# Selected configuration interaction with a rigorous bound on everything left out: 6 electrons in 5 orbitals of oxaziridine

Oxaziridine (CH₃NO, SMILES C1NO1). Bond lengths in Å: N–O 1.42; N–H6 1.02. We keep 6 electrons in 5 localized RHF/def2-SVP orbitals, and freeze the other 18. Filled in the mean field: 1 = σ(N–O), 2 = sp(N), 3 = σ(N–H6). Empty: 4 = σ*(N–H6), 5 = σ*(N–O). The exchange integrals (pq|pq) listed below are rounded up, to keep the repulsion positive.

H = Σ h_pq E_pq + ½ Σ (pq|rs) (E_pq E_rs − δ_qr E_ps), where E_pq = a†_p↑ a_q↑ + a†_p↓ a_q↓. It is defined by these rounded integrals, in units of 5 millihartree, with h_pq = h_qp and (pq|rs) = (qp|rs) = (rs|pq). Any others are zero.
h11 = −701, h22 = −656, h33 = −705, h44 = −483, h55 = −549, h12 = −26, h13 = −33, h14 = −1, h15 = −88, h23 = −33, h25 = −7, h34 = −101, h35 = −10, h45 = 4
(11|11) = 151, (11|22) = 96, (11|33) = 90, (11|44) = 83, (11|55) = 137, (22|22) = 154, (22|33) = 104, (22|44) = 99, (22|55) = 108, (33|33) = 157, (33|44) = 136, (33|55) = 98, (44|44) = 131, (44|55) = 92, (55|55) = 139
(12|12) = 5, (13|13) = 4, (14|14) = 3, (15|15) = 40, (23|23) = 6, (24|24) = 7, (25|25) = 10, (34|34) = 34, (35|35) = 6, (45|45) = 5
(11|12) = 4, (11|13) = 6, (11|15) = −9, (11|23) = −2, (11|24) = −4, (11|25) = 10, (11|34) = 20, (11|35) = 7, (11|45) = 2, (22|12) = 5, (22|14) = −3, (22|15) = 29, (22|23) = 6, (22|24) = −3, (22|34) = 28, (22|35) = −4, (22|45) = −8, (33|12) = −1, (33|13) = 2, (33|14) = 4, (33|15) = 25, (33|23) = 3, (33|24) = 8, (33|25) = −5, (33|34) = 12, (33|35) = 1, (44|13) = 1, (44|14) = 3, (44|15) = 23, (44|23) = 1, (44|24) = 6, (44|25) = −3, (44|34) = 4, (44|45) = −1, (55|12) = 3, (55|13) = 4, (55|14) = −1, (55|15) = 1, (55|23) = 1, (55|24) = −3, (55|25) = 7, (55|34) = 25, (55|35) = 5
(12|13) = 1, (12|15) = 4, (12|24) = −2, (12|25) = 6, (12|34) = 1, (12|35) = 1, (13|14) = 2, (13|15) = 2, (13|23) = −1, (13|25) = 2, (13|34) = 2, (13|35) = 4, (13|45) = 3, (14|15) = 2, (14|24) = 1, (14|34) = −1, (14|35) = 3, (14|45) = 3, (15|23) = 2, (15|25) = −2, (15|34) = 11, (15|45) = −2, (23|24) = 4, (23|25) = −2, (23|34) = 3, (23|35) = −2, (23|45) = −1, (24|25) = −3, (24|34) = −3, (24|35) = −1, (25|34) = −1, (25|35) = 3, (25|45) = 1, (34|35) = 1, (34|45) = −2, (35|45) = 4

Proved bounds are rounded outwards, and the gaps between them come from the printed numbers. Means, estimates and other approximate numbers below are rounded one at a time, so a list of them can miss its exact total in the last digit, and one that shows as zero may just be small.

Let E be the lowest energy of 6 electrons with total spin 0. Diagonalizing H among a few configurations gives an upper bound, and second-order perturbation theory estimates what the others add. The aim is to turn that estimate into a lower bound, without using any matrix element between two of the others. Write n1 = E_11, T12 = E_12 + E_21 and so on.

## A cheap bound that depends only on the occupations

Let δn = n − (2, 2, 2, 0, 0), and let X_pq be δn_p for p = q and T_pq for p < q. Let W = ½ Σ (pq|rs) X_pq X_rs, summed over p ≤ q and r ≤ s. Then H − W is a one-electron operator, which is h plus the mean field's Hartree potential, less its Hartree energy and the self-interaction ½ Σ (pr|rq) E_pq:
H − W = −2632 − 128.5 δn1 − 39 δn2 − 106.5 δn3 + 63 δn4 + 37 δn5 − 13.5 T12 − 20.5 T13 + 0.5 T14 − 0.5 T15 − 24 T23 − 1.5 T24 − 1.5 T25 + 6 T34 − 4 T35 − 7.5 T45
Completing the square on each T in W leaves a screened repulsion between the δn alone. Rounded, with its diagonal lowered until an exact Cholesky factorization shows that W − W′ is a sum of squares, it is
W′ = 58.5 δn1² + 51.5 δn2² + 59.5 δn3² + 52 δn4² + 53 δn5² + 87 δn1 δn2 + 93 δn1 δn3 + 90 δn1 δn4 + 109 δn1 δn5 + 93 δn2 δn3 + 90 δn2 δn4 + 90 δn2 δn5 + 107 δn3 δn4 + 95 δn3 δn5 + 94 δn4 δn5
Squaring a_p ± a_q and its adjoint shows that ±T_pq is at most n_p + n_q, at most 4 − n_p − n_q, and so at most 2. Bound each T in H − W by the first of these if the mean field puts fewer than two electrons in p and q, by the second if it puts more, and otherwise by 2. Then H ≥ M, where
M = −2660 − 94.5 δn1 − 1.5 δn2 − 62 δn3 + 55.5 δn4 + 29.5 δn5 + W′

From here on, write the occupations in a row, and measure energies from that of the mean-field determinant 22200, which is −2532. M is −128 there, so it is a poor bound by itself. But it is positive for most occupations, and only seven of the 45 ways to occupy the orbitals with this spin have M ≤ 0:
22200: −128, 22110: −6, 22101: −19, 21210: −57.5, 21201: −82.5, 20202: −8, 12201: −1.5

## Completing the square on the coupling

Let P project on some chosen occupations, with all their spin couplings, and Q on the rest. Take an energy L below the M of all the rest, and let D = Q (M − L) Q and C = Q H P. Then
H − L = (D + C)† D⁻¹ (D + C) + Q (H − M) Q + [P (H − L) P − C† D⁻¹ C].
The first two terms are nonnegative, so E ≥ L whenever the small matrix in brackets is. That matrix is second-order perturbation theory, with M in its denominators in place of the true energies. In each round below, the matrix in brackets was checked to be positive in exact arithmetic, and the upper bound, which is the lowest eigenvalue of PHP rounded up, was checked too. We stop if the two bounds differ by less than 1 millihartree plus 12% of the upper bound's size. Start with P as the occupations just listed.

## Round 1

P has seven states. The upper bound is −0.60, and the highest L that works is −23.72. The lowest eigenvector x of the matrix in brackets has its main weights of about 1.00 on 22200.
For the main occupations outside P, the table shows the length v of the part of Hx that has them, the mean energy H̄ of that part, and how much it lowers the energy of x in perturbation theory and in the bound. The table has up to ten of them, those for which its last column is largest.

| occupations | v | H̄ | M | v²/(H̄ − L) | v²/(M − L) |
| --- | --- | --- | --- | --- | --- |
| 22020 | 34.07 | 370.0 | 125 | 2.95 | 7.81 |
| 22002 | 5.65 | 418.0 | 125 | 0.07 | 0.21 |
| 21120 | 4.18 | 313.0 | 64.5 | 0.05 | 0.20 |
| 21111 | 2.29 | 261.7 | 41.5 | 0.02 | 0.08 |
| 21102 | 3.13 | 298.0 | 40.5 | 0.03 | 0.15 |
| 20220 | 6.99 | 347.0 | 40 | 0.13 | 0.77 |
| 20211 | 4.59 | 270.0 | 5 | 0.07 | 0.73 |
| 12111 | 19.71 | 414.2 | 122.5 | 0.89 | 2.66 |
| 11202 | 3.01 | 262.0 | 38 | 0.03 | 0.15 |
| 02202 | 40.05 | 358.0 | 130 | 4.20 | 10.43 |

Summed over everything outside P, with unrounded values, the energy of x is lowered by about 8.51 in perturbation theory and by 23.34 in the bound.
In the table, the difference is largest for 22020, 12111 and 02202, so move those into P.

## Round 2

P has eleven states. The upper bound is −8.62, and the highest L that works is −13.07. The lowest eigenvector x of the matrix in brackets has its main weights of about 0.97 on 22200.

| occupations | v | H̄ | M | v²/(H̄ − L) | v²/(M − L) |
| --- | --- | --- | --- | --- | --- |
| 22002 | 4.95 | 418.0 | 125 | 0.06 | 0.18 |
| 21120 | 8.79 | 313.0 | 64.5 | 0.24 | 1.00 |
| 21111 | 2.87 | 261.5 | 41.5 | 0.03 | 0.15 |
| 21102 | 2.88 | 298.0 | 40.5 | 0.03 | 0.15 |
| 20220 | 6.63 | 347.0 | 40 | 0.12 | 0.83 |
| 20211 | 4.67 | 270.0 | 5 | 0.08 | 1.21 |
| 12210 | 2.65 | 219.0 | 42.5 | 0.03 | 0.13 |
| 12102 | 4.47 | 328.0 | 102.5 | 0.06 | 0.17 |
| 11202 | 6.57 | 262.0 | 38 | 0.16 | 0.85 |
| 02022 | 8.71 | 732.0 | 391 | 0.10 | 0.19 |

Summed over everything outside P, with unrounded values, the energy of x is lowered by about 1.02 in perturbation theory and by 5.16 in the bound.
In the table, the difference is largest for 21120, 20220, 20211 and 11202, so move those into P.

## Round 3

P has 15 states. The upper bound is −9.08, and the highest L that works is −10.18. The lowest eigenvector x of the matrix in brackets has its main weights of about 0.97 on 22200.

Summed over everything outside P, with unrounded values, the energy of x is lowered by about 0.39 in perturbation theory and by 1.23 in the bound.
The two bounds are now close, so stop here.

## Result

So −2542.18 ≤ E ≤ −2541.08 is proved for this Hamiltonian. The window is 1.10 wide (about 5.5 millihartree), against the 9.08 by which the upper bound lies below the mean-field determinant. Diagonalizing in floating point gives E ≈ −2541.44, which isn't part of the proof.

# The same method for 6 electrons in 5 orbitals of oxaziridine with its N–H6 bond stretched to 1.35 Å

Oxaziridine (CH₃NO, SMILES C1NO1), with its N–H6 bond stretched from 1.02 to 1.35 Å. Bond lengths in Å: N–O 1.42. We keep 6 electrons in 5 localized RHF/def2-SVP orbitals, and freeze the other 18. Filled in the mean field: 1 = σ(N–O), 2 = sp(N), 3 = σ(N–H6). Empty: 4 = σ*(N–H6), 5 = σ*(N–O). The exchange integrals (pq|pq) listed below are rounded up, to keep the repulsion positive.

H = Σ h_pq E_pq + ½ Σ (pq|rs) (E_pq E_rs − δ_qr E_ps), where E_pq = a†_p↑ a_q↑ + a†_p↓ a_q↓. It is defined by these rounded integrals, in millihartree, with h_pq = h_qp and (pq|rs) = (qp|rs) = (rs|pq). Any others are zero.
h11 = −3447, h22 = −3272, h33 = −3043, h44 = −2431, h55 = −2674, h12 = −166, h13 = −132, h14 = −5, h15 = −409, h23 = −188, h24 = −20, h25 = −50, h34 = −558, h35 = −31, h45 = 14
(11|11) = 760, (11|22) = 475, (11|33) = 418, (11|44) = 400, (11|55) = 688, (22|22) = 784, (22|33) = 482, (22|44) = 477, (22|55) = 541, (33|33) = 645, (33|44) = 596, (33|55) = 450, (44|44) = 601, (44|55) = 436, (55|55) = 693
(12|12) = 26, (13|13) = 16, (14|14) = 13, (15|15) = 198, (23|23) = 32, (24|24) = 39, (25|25) = 52, (34|34) = 177, (35|35) = 22, (45|45) = 22
(11|12) = 25, (11|13) = 23, (11|14) = −8, (11|15) = −43, (11|23) = −4, (11|24) = −16, (11|25) = 58, (11|34) = 117, (11|35) = 28, (11|45) = 14, (22|12) = 20, (22|14) = −12, (22|15) = 146, (22|23) = 10, (22|24) = −16, (22|25) = −12, (22|34) = 160, (22|35) = −19, (22|45) = −35, (33|12) = 1, (33|13) = 16, (33|14) = 21, (33|15) = 104, (33|23) = 39, (33|24) = 40, (33|25) = −17, (33|34) = 48, (33|35) = 9, (33|45) = 1, (44|12) = 5, (44|13) = 8, (44|14) = 17, (44|15) = 100, (44|23) = 25, (44|24) = 32, (44|25) = −11, (44|34) = 16, (44|35) = 4, (44|45) = −5, (55|12) = 18, (55|13) = 17, (55|14) = −9, (55|15) = 6, (55|23) = 5, (55|24) = −10, (55|25) = 37, (55|34) = 141, (55|35) = 17, (55|45) = 3
(12|13) = 3, (12|15) = 20, (12|23) = −4, (12|24) = −8, (12|25) = 31, (12|34) = 6, (12|35) = 4, (12|45) = 1, (13|14) = 11, (13|15) = 10, (13|23) = 3, (13|24) = 4, (13|25) = 6, (13|34) = 14, (13|35) = 17, (13|45) = 14, (14|15) = 12, (14|23) = 5, (14|24) = 7, (14|25) = −1, (14|34) = −5, (14|35) = 13, (14|45) = 13, (15|23) = 7, (15|24) = 1, (15|25) = −10, (15|34) = 57, (15|35) = −3, (15|45) = −13, (23|24) = 32, (23|25) = −14, (23|34) = 12, (23|35) = −1, (23|45) = 2, (24|25) = −17, (24|34) = −5, (24|35) = 1, (24|45) = 4, (25|35) = 11, (25|45) = 7, (34|35) = 5, (34|45) = −4, (35|45) = 20

Let E be the lowest energy of 6 electrons with total spin 0.

## A cheap bound that depends only on the occupations

Let δn = n − (2, 2, 2, 0, 0), and let X_pq be δn_p for p = q and T_pq for p < q. Let W = ½ Σ (pq|rs) X_pq X_rs, summed over p ≤ q and r ≤ s. Then H − W is a one-electron operator, which is h plus the mean field's Hartree potential, less its Hartree energy and the self-interaction ½ Σ (pr|rq) E_pq:
H − W = −12484 − 647.5 δn1 − 256.5 δn2 − 399 δn3 + 89 δn4 + 190.5 δn5 − 96.5 T12 − 67.5 T13 − 4 T14 − 7 T15 − 127 T23 − 21.5 T24 − 16 T25 + 28.5 T34 − 4 T35 − 25 T45
Completing the square on each T in W leaves a screened repulsion between the δn alone. Rounded, with its diagonal lowered until an exact Cholesky factorization shows that W − W′ is a sum of squares, it is
W′ = 270.5 δn1² + 262 δn2² + 250.5 δn3² + 233.5 δn4² + 248.5 δn5² + 417 δn1 δn2 + 416 δn1 δn3 + 420 δn1 δn4 + 494 δn1 δn5 + 403 δn2 δn3 + 419 δn2 δn4 + 434 δn2 δn5 + 468 δn3 δn4 + 410 δn3 δn5 + 421 δn4 δn5
Squaring a_p ± a_q and its adjoint shows that ±T_pq is at most n_p + n_q, at most 4 − n_p − n_q, and so at most 2. Bound each T in H − W by the first of these if the mean field puts fewer than two electrons in p and q, by the second if it puts more, and otherwise by 2. Then H ≥ M, where
M = −12646 − 483.5 δn1 − 33 δn2 − 204.5 δn3 + 64 δn4 + 165.5 δn5 + W′

From here on, write the occupations in a row, and measure energies from that of the mean-field determinant 22200, which is −11983. M is −663 there, so it is a poor bound by itself. But it is positive for most occupations, and only eleven of the 45 ways to occupy the orbitals with this spin have M ≤ 0:
22200: −663, 22110: −378.5, 22101: −204, 22020: −62, 21210: −489.5, 21201: −388, 21120: −222, 21111: −108.5, 20220: −163, 20211: −122.5, 12210: −31.5

## Completing the square on the coupling

In each round below, the matrix in brackets was checked to be positive in exact arithmetic, and the upper bound, which is the lowest eigenvalue of PHP rounded up, was checked too. Start with P as the occupations just listed.

## Round 1

P has twelve states. The upper bound is −31.3, and the highest L that works is −119.0. The lowest eigenvector x of the matrix in brackets has its main weights of about 0.97 on 22200 and 0.02 on 22020.

| occupations | v | H̄ | M | v²/(H̄ − L) | v²/(M − L) |
| --- | --- | --- | --- | --- | --- |
| 22011 | 19.6 | 1200 | 124.5 | 0.3 | 1.6 |
| 22002 | 18.4 | 1698 | 433 | 0.2 | 0.6 |
| 21102 | 19.5 | 1401 | 127 | 0.3 | 1.5 |
| 20202 | 55.9 | 1505 | 40 | 1.9 | 19.7 |
| 12120 | 20.0 | 1394 | 248 | 0.3 | 1.1 |
| 12111 | 89.6 | 1698 | 302.5 | 4.4 | 19.0 |
| 11202 | 21.1 | 1385 | 272 | 0.3 | 1.1 |
| 02211 | 17.5 | 1837 | 690.5 | 0.2 | 0.4 |
| 02202 | 193.8 | 1807 | 735 | 19.5 | 44.0 |
| 02022 | 29.0 | 2897 | 1364 | 0.3 | 0.6 |

Summed over everything outside P, with unrounded values, the energy of x is lowered by about 27.9 in perturbation theory and by 91.0 in the bound.
In the table, the difference is largest for 20202, 12111 and 02202, so move those into P.

## Round 2

P has 16 states. The upper bound is −57.0, and the highest L that works is −68.8. The lowest eigenvector x of the matrix in brackets has its main weights of about 0.95 on 22200 and 0.03 on 22020.

| occupations | v | H̄ | M | v²/(H̄ − L) | v²/(M − L) |
| --- | --- | --- | --- | --- | --- |
| 22011 | 13.7 | 1200 | 124.5 | 0.1 | 1.0 |
| 22002 | 14.8 | 1698 | 433 | 0.1 | 0.4 |
| 21102 | 9.1 | 1401 | 127 | 0.1 | 0.4 |
| 20022 | 15.8 | 2563 | 621 | 0.1 | 0.4 |
| 12201 | 11.0 | 1063 | 11 | 0.1 | 1.5 |
| 12120 | 21.6 | 1394 | 248 | 0.3 | 1.5 |
| 12102 | 14.8 | 1484 | 479 | 0.1 | 0.4 |
| 11202 | 37.0 | 1385 | 272 | 0.9 | 4.0 |
| 02211 | 21.8 | 1837 | 690.5 | 0.2 | 0.6 |
| 02022 | 59.5 | 2897 | 1364 | 1.2 | 2.5 |

Summed over everything outside P, with unrounded values, the energy of x is lowered by about 3.7 in perturbation theory and by 13.9 in the bound.
In the table, the difference is largest for 22011, 12201, 12120, 11202 and 02022, so move those into P.

## Round 3

P has 21 states. The upper bound is −59.1, and the highest L that works is −62.6. The lowest eigenvector x of the matrix in brackets has its main weights of about 0.95 on 22200 and 0.03 on 22020.

Summed over everything outside P, with unrounded values, the energy of x is lowered by about 1.0 in perturbation theory and by 3.9 in the bound.
The two bounds are now close, so stop here.

## Result

So −12045.6 ≤ E ≤ −12042.1 is proved for this Hamiltonian. The window is 3.5 millihartree wide, against the 59.1 by which the upper bound lies below the mean-field determinant. Diagonalizing in floating point gives E ≈ −12043.0, which isn't part of the proof.

# The same method for 6 electrons in 5 orbitals of chlorine peroxide with its O2–O3 bond stretched to 1.55 Å

Chlorine peroxide (Cl₂O₂, SMILES ClOOCl, with its heavy atoms numbered from the left), with its O2–O3 bond stretched from 1.32 to 1.55 Å. Bond lengths in Å: Cl1–O2 1.74. We keep 6 electrons in 5 delocalized RHF/6-31G orbitals, named by their main parts, and freeze the other 44. Filled in the mean field: 1 = s(O2) + σ(Cl1–O2) + σ(O2–O3), 2 = σ(Cl1–O2) − σ(O2–O3), 3 = s(O2) − σ(Cl1–O2) − σ(O2–O3). Empty: 4 = σ*(O2–O3) − σ*(Cl1–O2), 5 = σ*(O2–O3) + σ*(Cl1–O2). The exchange integrals (pq|pq) listed below are rounded up, to keep the repulsion positive.

H = Σ h_pq E_pq + ½ Σ (pq|rs) (E_pq E_rs − δ_qr E_ps), where E_pq = a†_p↑ a_q↑ + a†_p↓ a_q↓. It is defined by these rounded integrals, in millihartree, with h_pq = h_qp and (pq|rs) = (qp|rs) = (rs|pq). Any others are zero.
h11 = −4289, h22 = −3233, h33 = −3327, h44 = −2587, h55 = −2843, h12 = −6, h13 = −141, h14 = −436, h15 = −62, h23 = −18, h24 = −152, h25 = 669, h34 = 523, h35 = −16, h45 = −84
(11|11) = 745, (11|22) = 561, (11|33) = 624, (11|44) = 525, (11|55) = 595, (22|22) = 525, (22|33) = 496, (22|44) = 455, (22|55) = 540, (33|33) = 611, (33|44) = 468, (33|55) = 528, (44|44) = 476, (44|55) = 468, (55|55) = 587
(12|12) = 107, (13|13) = 115, (14|14) = 87, (15|15) = 75, (23|23) = 54, (24|24) = 73, (25|25) = 168, (34|34) = 100, (35|35) = 62, (45|45) = 82
(11|12) = 11, (11|13) = 33, (11|14) = 135, (11|15) = 17, (11|23) = −1, (11|24) = 33, (11|25) = −189, (11|34) = −148, (11|35) = −5, (11|45) = 10, (22|12) = −18, (22|14) = 55, (22|15) = −1, (22|23) = 22, (22|24) = 49, (22|25) = −65, (22|34) = −48, (22|35) = 26, (22|45) = 38, (33|12) = 7, (33|13) = 81, (33|14) = 55, (33|15) = 8, (33|23) = −1, (33|24) = 24, (33|25) = −134, (33|34) = −126, (33|35) = −3, (33|45) = 5, (44|12) = 17, (44|13) = −29, (44|14) = 75, (44|15) = 7, (44|23) = −13, (44|24) = 2, (44|25) = −55, (44|34) = −46, (44|35) = −9, (44|45) = −6, (55|12) = −31, (55|13) = 26, (55|14) = 64, (55|15) = 4, (55|23) = 33, (55|24) = 62, (55|25) = −89, (55|34) = −70, (55|35) = 35, (55|45) = 53
(12|14) = 12, (12|15) = −60, (12|23) = −27, (12|24) = −34, (12|25) = −30, (12|34) = 2, (12|35) = −57, (12|45) = −62, (13|14) = −36, (13|15) = −2, (13|23) = 2, (13|24) = 5, (13|25) = −63, (13|34) = −48, (13|35) = −1, (13|45) = −8, (14|15) = 6, (14|23) = −2, (14|24) = 8, (14|25) = −63, (14|34) = −52, (14|35) = −10, (14|45) = 2, (15|23) = −22, (15|24) = −20, (15|25) = −17, (15|34) = −12, (15|35) = 16, (15|45) = 4, (23|24) = 40, (23|25) = 26, (23|34) = −1, (23|35) = 18, (23|45) = 55, (24|25) = 17, (24|34) = −18, (24|35) = 52, (24|45) = 55, (25|34) = 99, (25|35) = 33, (25|45) = 38, (34|35) = 1, (34|45) = −5, (35|45) = 44

Let E be the lowest energy of 6 electrons with total spin 0.

## A cheap bound that depends only on the occupations

Let δn = n − (2, 2, 2, 0, 0), and let X_pq be δn_p for p = q and T_pq for p < q. Let W = ½ Σ (pq|rs) X_pq X_rs, summed over p ≤ q and r ≤ s. Then H − W is a one-electron operator, which is h plus the mean field's Hartree potential, less its Hartree energy and the self-interaction ½ Σ (pr|rq) E_pq:
H − W = −14210 − 993.5 δn1 − 532.5 δn2 − 336 δn3 − 100 δn4 − 4 δn5 + T12 + 61.5 T13 − 12 T14 − 10 T15 + 4 T23 + 10 T24 − 36.5 T25 − 59 T34 − 5.5 T35 − 13.5 T45
Completing the square on each T in W leaves a screened repulsion between the δn alone. Rounded, with its diagonal lowered until an exact Cholesky factorization shows that W − W′ is a sum of squares, it is
W′ = 218 δn1² + 215.5 δn2² + 220 δn3² + 201.5 δn4² + 218.5 δn5² + 430 δn1 δn2 + 435 δn1 δn3 + 407 δn1 δn4 + 422 δn1 δn5 + 431 δn2 δn3 + 412 δn2 δn4 + 428 δn2 δn5 + 416 δn3 δn4 + 431 δn3 δn5 + 417 δn4 δn5
Squaring a_p ± a_q and its adjoint shows that ±T_pq is at most n_p + n_q, at most 4 − n_p − n_q, and so at most 2. Bound each T in H − W by the first of these if the mean field puts fewer than two electrons in p and q, by the second if it puts more, and otherwise by 2. Then H ≥ M, where
M = −14476 − 931 δn1 − 527.5 δn2 − 270.5 δn3 − 113.5 δn4 − 17.5 δn5 + W′

From here on, write the occupations in a row, and measure energies from that of the mean-field determinant 22200, which is −13645. M is −831 there, so it is a poor bound by itself. But it is positive for most occupations, and only twelve of the 45 ways to occupy the orbitals with this spin have M ≤ 0:
22200: −831, 22110: −668.5, 22101: −570.5, 22020: −495, 22011: −398, 22002: −295, 21210: −412, 21201: −315, 21120: −243.5, 21111: −147.5, 21102: −45.5, 12210: −1

## Completing the square on the coupling

In each round below, the matrix in brackets was checked to be positive in exact arithmetic, and the upper bound, which is the lowest eigenvalue of PHP rounded up, was checked too. Start with P as the occupations just listed.

## Round 1

P has 13 states. The upper bound is −48.3, and the highest L that works is −195.1. The lowest eigenvector x of the matrix in brackets has its main weights of about 0.94 on 22200, 0.02 on 22020 and 0.03 on 21111.

| occupations | v | H̄ | M | v²/(H̄ − L) | v²/(M − L) |
| --- | --- | --- | --- | --- | --- |
| 21021 | 42.0 | 1493 | 31 | 1.0 | 7.8 |
| 20220 | 78.9 | 935 | 17 | 5.5 | 29.4 |
| 20211 | 24.6 | 1063 | 112 | 0.5 | 2.0 |
| 20202 | 166.0 | 1154 | 213 | 20.4 | 67.5 |
| 20022 | 50.5 | 1879 | 569 | 1.2 | 3.3 |
| 12120 | 106.9 | 1555 | 176.5 | 6.5 | 30.8 |
| 12111 | 28.8 | 1608 | 273.5 | 0.5 | 1.8 |
| 11211 | 108.4 | 1783 | 528 | 5.9 | 16.3 |
| 02220 | 66.0 | 2185 | 854 | 1.8 | 4.2 |
| 02202 | 72.4 | 2250 | 1054 | 2.1 | 4.2 |

Summed over everything outside P, with unrounded values, the energy of x is lowered by about 46.3 in perturbation theory and by 168.8 in the bound.
In the table, the difference is largest for 20220, 20202, 12120 and 11211, so move those into P.

## Round 2

P has 18 states. The upper bound is −80.2, and the highest L that works is −108.6. The lowest eigenvector x of the matrix in brackets has its main weights of about 0.91 on 22200, 0.03 on 22020, 0.03 on 21111 and 0.02 on 20202.

| occupations | v | H̄ | M | v²/(H̄ − L) | v²/(M − L) |
| --- | --- | --- | --- | --- | --- |
| 21021 | 34.7 | 1493 | 31 | 0.8 | 8.6 |
| 20211 | 37.7 | 1063 | 112 | 1.2 | 6.4 |
| 20022 | 78.6 | 1879 | 569 | 3.1 | 9.1 |
| 12201 | 11.7 | 1129 | 97 | 0.1 | 0.7 |
| 12111 | 29.1 | 1610 | 273.5 | 0.5 | 2.2 |
| 11202 | 25.1 | 1735 | 630 | 0.3 | 0.9 |
| 10122 | 34.9 | 2587 | 1256.5 | 0.5 | 0.9 |
| 02220 | 57.6 | 2185 | 854 | 1.4 | 3.4 |
| 02202 | 57.8 | 2250 | 1054 | 1.4 | 2.9 |
| 00222 | 23.2 | 3173 | 1950 | 0.2 | 0.3 |

Summed over everything outside P, with unrounded values, the energy of x is lowered by about 9.9 in perturbation theory and by 36.7 in the bound.
In the table, the difference is largest for 21021, 20211, 20022, 12111 and 02220, so move those into P.

## Round 3

P has 24 states. The upper bound is −85.9, and the highest L that works is −93.0. The lowest eigenvector x of the matrix in brackets has its main weights of about 0.92 on 22200, 0.03 on 21111 and 0.02 on 20202.

Summed over everything outside P, with unrounded values, the energy of x is lowered by about 3.1 in perturbation theory and by 7.6 in the bound.
The two bounds are now close, so stop here.

## Result

So −13738.0 ≤ E ≤ −13730.9 is proved for this Hamiltonian. The window is 7.1 millihartree wide, against the 85.9 by which the upper bound lies below the mean-field determinant. Diagonalizing in floating point gives E ≈ −13733.9, which isn't part of the proof.